The third electron miniband of a GaAs/AlGaAs superlattice with eight layers in 21.7 nm

At zero in-plane momentum, an electron's envelope u(z) has H = −(d/dz) p (d/dz) + V, with p = (38.1/m) meV nm² for a relative mass m. These model layers repeat without end:

layer | material | d (nm) | V (meV) | m
1 | Al0.3Ga0.7As | 1.2 | 250 | 0.092
2 | GaAs | 4 | 0 | 0.067
3 | Al0.2Ga0.8As | 2.5 | 165 | 0.084
4 | GaAs | 2.5 | 0 | 0.067
5 | Al0.2Ga0.8As | 1.5 | 165 | 0.084
6 | GaAs | 3.5 | 0 | 0.067
7 | Al0.3Ga0.7As | 2.5 | 250 | 0.092
8 | GaAs | 4 | 0 | 0.067

Enclose miniband 3 for all Bloch vectors, in meV.

All bounds are rounded outwards (lower ones down, upper ones up). Widths, gaps and percentages come from the printed bounds.

A free (Neumann) cut lets u jump, so it can only lower the levels. A hard (Dirichlet) one forces u = 0, and can only raise them. Neither leaves any dependence on the Bloch vector. Cutting all eight interfaces leaves boxes with levels V + p(jπ/d)², from j = 0 if free and j = 1 if hard. Here p ≈ 414.13, 568.66, 453.6, 568.66, 453.6, 568.66, 414.13, 568.66 and pπ²/d² ≈ 2838, 350.8, 716.3, 898.0, 1990, 458.2, 654.0, 350.8. Rounded outwards, the free levels start 0, 0, 0, 0 and the hard ones 351, 351, 459, 882.

Cutting through the middles of layers 1, 3, 5 and 7 leaves four wells.

between layers | lowest free levels ≥ | lowest hard levels ≤
1 and 3 | 51.9, 268.9 | 152.7, 623.1
3 and 5 | 67.1 | 258.9
5 and 7 | 62.7, 321.2 | 175.1, 718.3
7 and 1 | 61.6, 300.2 | 153.1, 626.5

Sorted, these put miniband 3 in [62.7, 175.1] and miniband 4 above 67.1, which doesn't separate them.

Each level is certified by a count. A layer's solution with end values u and w gives ⟨H − E⟩ = a(u² + w²) − 2buw, where q = √(|E − V|/p), a = pq cot qd and b = pq/sin qd (hyperbolic if E < V). Adding these forms gives an exact Schur complement, a cyclic matrix in which neighbouring interfaces couple by −b (the last by +b if u is antiperiodic). So the levels below E number Σ ⌊qd/π⌋, over layers with E > V, plus that matrix's negative pivots (Wittrick–Williams).

By Floquet theory the bottom of miniband 3 is the third periodic level. At E = 111.8, with p and q unrounded in the later columns:

layer | E − V | q | qd | a | b
1 | −138.2 | 0.5777 | 0.693 | 398.695 | 318.943
2 | 111.8 | 0.4434 | 1.774 | −51.848 | 257.418
3 | −53.2 | 0.3425 | 0.856 | 223.736 | 161.021
4 | 111.8 | 0.4434 | 1.109 | 125.646 | 281.714
5 | −53.2 | 0.3425 | 0.514 | 328.524 | 289.479
6 | 111.8 | 0.4434 | 1.552 | 4.765 | 252.187
7 | −138.2 | 0.5777 | 1.444 | 267.438 | 119.542
8 | 111.8 | 0.4434 | 1.774 | −51.848 | 257.418

From the interface before layer 1, the diagonal is 346.847, 346.847, 171.888, 349.382, 454.170, 333.289, 272.203, 215.590 and the corner entry −257.418. These rounded entries have pivots 347, 53.6, −1065, 374, 242, −13.3, 5071, 0.23, of the same signs as the exact ones, so the count is 0 + 2 = 2 and the bottom is above 111.8.

The top of miniband 3 is the third antiperiodic level. At E = 131.4:

layer | E − V | q | qd | a | b
1 | −118.6 | 0.5351 | 0.642 | 391.29 | 322.48
2 | 131.4 | 0.4807 | 1.923 | −100.40 | 291.21
3 | −33.6 | 0.2722 | 0.680 | 208.60 | 168.15
4 | 131.4 | 0.4807 | 1.202 | 105.72 | 293.09
5 | −33.6 | 0.2722 | 0.408 | 319.00 | 294.14
6 | 131.4 | 0.4807 | 1.682 | −30.65 | 275.06
7 | −118.6 | 0.5351 | 1.338 | 254.40 | 124.91
8 | 131.4 | 0.4807 | 1.923 | −100.40 | 291.21

From the interface before layer 1, the diagonal is 290.89, 290.89, 108.20, 314.32, 424.72, 288.35, 223.75, 154.00 and the corner entry 291.21. These rounded entries have pivots 291, −66.6, 1381, 294, 132, −365, 431, −1.1, of the same signs as the exact ones, so the count is 0 + 3 = 3 and the top is below 131.4.

Bisecting on the same count gives the levels for each choice of cut:

cut at | bottom ≥ | top ≤ | excess over the last row's width | time
every interface | 0 | 459 | 2251% | –
every barrier | 62.7 | 175.1 | 476% | 0.6 s
middle of layer 1 only | 88.5 | 134.5 | 136% | 0.1 s on average
middle of layer 2 only | 94.3 | 160.4 | 239% | –
middle of layer 3 only | 110.5 | 141.9 | 61% | –
middle of layer 4 only | 103.7 | 131.7 | 43% | –
middle of layer 5 only | 92.1 | 154.1 | 218% | –
middle of layer 6 only | 101.8 | 147.8 | 136% | –
middle of layer 7 only | 110.2 | 133.6 | 20% | –
middle of layer 8 only | 101.0 | 169.5 | 251% | –
no cut | 111.81 | 131.33 | – | 0.1 s

The free cut in layer 1 loses about 23 at the bottom. Adding γu² just after it and subtracting γu² just before it changes nothing in the uncut crystal, but makes the bound 110.11 at γ = −770, 111.81 at γ = −1500 and 111.29 at γ = −3100 meV nm. These γ are chosen from the uncut crystal's edge state, as about half, once and twice its p(du/dz)/u ≈ −1542 there.

With no cut, the bottom is also at most 111.82 and the top at least 131.32, so the width lies in [19.50, 19.52]. Miniband 2 ends in [88.49, 88.50], so the gap below lies in [23.31, 23.33]. Miniband 4 starts in [169.55, 169.56], so the gap above lies in [38.22, 38.24].